An image state outside a dielectric in a pressing field

The image charge is 0.5, and its plane lies β = 1 behind the wall, so v = 0.125/(z + 1). In atomic units H = −½ d²/dz² + V on the continuum z > 0, with a hard wall at 0 and V = −v + 0.01z. Enclose E, the second level.

Bounds are rounded outwards (lower ones down, upper ones up), and coefficients so as to lower each tangent and raise the parabola. Gaps and percentages come from the printed numbers.

Near 0, v ≈ 0.125 − 0.125z, and far out v ≈ 0.125/z − 0.125/z². Since V ≥ −0.125/z, the Coulomb level with one node, n = 2, gives E ≥ −0.125²/(2·2²) = −1/512. V is convex in 1/z, so it lies above its tangent at z = 7, 0.138 − 0.5858/z. Hence E ≥ 0.138 − 0.5858²/(2·2²) ≥ 0.0951. V is concave in z², so it lies below the parabola 0.0335 + 0.0005517z² that touches at z = 10. Its frequency is ω = √0.0011034, so E ≤ 0.0335 + 3.5ω ≤ 0.1498.

Some values, each from the unrounded v:
z | z·v | V | tangent | parabola
0.3 | 0.0288 | −0.0932 | −1.81 | 0.0335
1 | 0.0625 | −0.0525 | −0.448 | 0.0341
2 | 0.0833 | −0.0217 | −0.155 | 0.0357
5 | 0.104 | 0.0292 | 0.0208 | 0.0473
7 | 0.109 | 0.0544 | 0.0543 | 0.0605
10 | 0.114 | 0.0886 | 0.0794 | 0.0887
20 | 0.119 | 0.194 | 0.109 | 0.254
50 | 0.123 | 0.498 | 0.126 | 1.41

Temple's E ≥ ⟨H⟩ − variance/(ρ − ⟨H⟩) needs a floor ρ under all but two levels. The tangent at z = 9.5, with n = 3, gives 0.1888 − 1.005²/(2·3²) ≥ 0.1326, which is below E. Counting nodes in a staircase below V gives ρ = 0.1889.

Lehmann's and Ritz's bounds from z (1 + αz)exp(−αz), with a geometric sequence of α chosen afresh in each row. The moments (uncertified) are Ritz's, and the variance is that of the mixture with the highest Temple bound. Gaps are relative to the last ⟨v⟩.
functions | first α | ratio | ⟨z⟩ | ⟨v⟩ | variance | lower | upper | gap/⟨v⟩ | seconds, given the α
2 | 0.28 | 1.3 | 12.0 | 0.0137 | 7.7e-4 | 0.126 | 0.144 | 1.1 | 0.01
3 | 0.39 | 1.2 | 9.98 | 0.0157 | 1.9e-4 | 0.1327 | 0.1362 | 0.22 | 0.01
4 | 0.4 | 1.2 | 9.95 | 0.0157 | 1.0e-4 | 0.1345 | 0.1360 | 0.094 | 0.01
6 | 0.5 | 1.2 | 9.64 | 0.0159 | 1.6e-5 | 0.13484 | 0.13503 | 0.012 | 0.02
9 | 0.3 | 1.2 | 9.63 | 0.0159 | 1.1e-6 | 0.1349850 | 0.1349904 | 3.4e-4 | 0.02
13 | 0.2 | 1.2 | 9.63 | 0.0159 | 5.5e-8 | 0.13498835 | 0.13498898 | 4.0e-5 | 0.03
18 | 0.1 | 1.2 | 9.63 | 0.0159 | 6.4e-10 | 0.134988883 | 0.134988895 | 7.5e-7 | 0.1

So 0.134988883 ≤ E ≤ 0.134988895. Half of the variance comes from z < 18 with two functions, and from z < 17 with 18. Relative to ⟨v⟩, the earlier lower bounds fall short of the best upper one by 861% (Coulomb) and 251% (tangent).

Varying the pressing field:
the pressing field | tangent | parabola | lower | upper
0.0035 | 0.04349 | 0.07187 | 0.062973 | 0.062974
0.007 | 0.0731 | 0.1169 | 0.104511 | 0.104513
0.01 | 0.0951 | 0.1498 | 0.134988 | 0.134989
0.014 | 0.1212 | 0.1891 | 0.171437 | 0.171438
0.028 | 0.199 | 0.3043 | 0.278869 | 0.278871